80 spins with all-to-all anisotropic exchange: bounds from sums of squares

80 spins ½ in a fully symmetric state have antiferromagnetic couplings along x and antiferromagnetic ones along y, in a field (0, 0, 120). On the 81 states of S = 40, with [S_x, S_y] = iS_z,
H = 2 S_x² + S_y² − 120 S_z.
Bound the lowest eigenvalue E.

Bounds are rounded outwards (lower ones down, upper ones up). Gaps and percentages come from the printed numbers, unless stated otherwise.

A coherent state along the unit vector n has ⟨S_x²⟩ = 1580 n_x² + 20, so ⟨H⟩ = 3160 n_x² + 1580 n_y² − 4800 n_z + 60. At n = (0, 0, 1), E ≤ −4740.00. At the unrounded minimum the curvatures of ⟨H⟩/S are 199.0 and 278.0, so harmonic fluctuations would lower its −4740.000 by (√278.0 − √199.0)²/4, to −4741.647 (uncertified). With m the projection on the unrounded best n, the states m = 39 and 38 lie 239 and 474 above m = 40, and |⟨40|H|38⟩| ≈ 28.1. Mixing m ≥ 38 gives E ≤ −4741.660 and m ≥ 36 gives E ≤ −4741.677.

Berezin–Lieb. H is an integral over coherent-state projectors, which resolve the identity, of a function found by S_x → 41 n_x and S_x² → 41·41.5 n_x² − 20.5. So E is at least that function's minimum on the sphere. The function is 3403 n_x² + 1701.5 n_y² − 4920 n_z − 61.5. Adding 2460.369 (n² − 1) and completing squares, E ≥ −61.5 − 2460.369 − 2460²/2460.369 ≥ −4981.51.

Real squares. Adding 1.48 times the Casimir S_x² + S_y² + S_z² = 1640 gives H + 2427.2 = 3.48 S_x² + 2.48 S_y² + 1.48 S_z² − 120 S_z. Completing each square, E ≥ −2427.2 − 60²/1.48 ≥ −4859.64. Equality would need the sharp values S_x = 0, S_y = 0 and S_z ≈ 40.5, against ΔS_x ΔS_y ≥ |⟨S_z⟩|/2 ≈ 20.25.

Complex squares are positive too, and bring in the commutators:
A = 3.4637 S_x + 2.9212 iS_y, A†A = 11.99721769 S_x² + 8.53340944 S_y² − 10.11816044 S_z,
B = 1.4637 S_z − 58.5394, B†B = 2.14241769 S_z² − 171.36823956 S_z + 3426.86135236.
With 1.4637 times the Casimir,
H + 2400.468 = 3.4637 S_x² + 2.4637 S_y² + 1.4637 S_z² − 120 S_z = A†A/3.4637 + B†B/1.4637 + r S_y² − 58.5394²/1.4637,
where r = 2.4637 − 2.9212²/3.4637 ≈ 3.1×10⁻⁵ > 0. So E ≥ −2400.468 − 58.5394²/1.4637 ≥ −4741.701.

Diagonalization gives E ≤ −4741.67787, which is about 1.68 below the best coherent state's −4740.000. Gaps are shares of that 1.68. The ground state's unrounded moments give ⟨A†A/3.4637⟩ ≈ 0.00028, ⟨B†B/1.4637⟩ ≈ 0.021 and ⟨r S_y²⟩ ≈ 0.00074. The harmonic estimate is too high by 1.8%. The best sums of squares of polynomials of degree d in the spin give these bounds, beside the (uncertified) moments of their dual solutions. Each row has its own certificate, which isn't printed, so d = 1 can beat the rounded squares above.
d | operators | E ≥ | gap | ⟨S_x²⟩ | ⟨S_y²⟩ | ⟨S_z²⟩ | ⟨S_z⟩ | time
1 | 4 | −4741.69931 | 1.3% | 16.86 | 23.71 | 1599.43 | 39.99 | 30 ms
2 | 9 | −4741.67788 | 0.00060% | 16.90 | 23.66 | 1599.44 | 39.99 | 80 ms
exact | – | −4741.67788 | – | 16.90 | 23.66 | 1599.44 | 39.99 | –

For other spins, with the linear terms multiplied by S/40, the energy, that scale and each method's gap are below. The row S = 40 uses the figures above, and the others unrounded ones.
S | E ≤ | scale | Berezin–Lieb | real squares | d = 1 | d = 2
10 | −285.41 | 0.419 | 14576% | 6974% | 5.1% | ≤0.01%
20 | −1170.83 | 0.839 | 14388% | 7011% | 2.6% | ≤0.01%
40 | −4741.67 | 1.68 | 14276% | 7022% | 1.3% | 0.00060%
80 | −19083.35 | 3.36 | 14247% | 7040% | 0.64% | ≤0.01%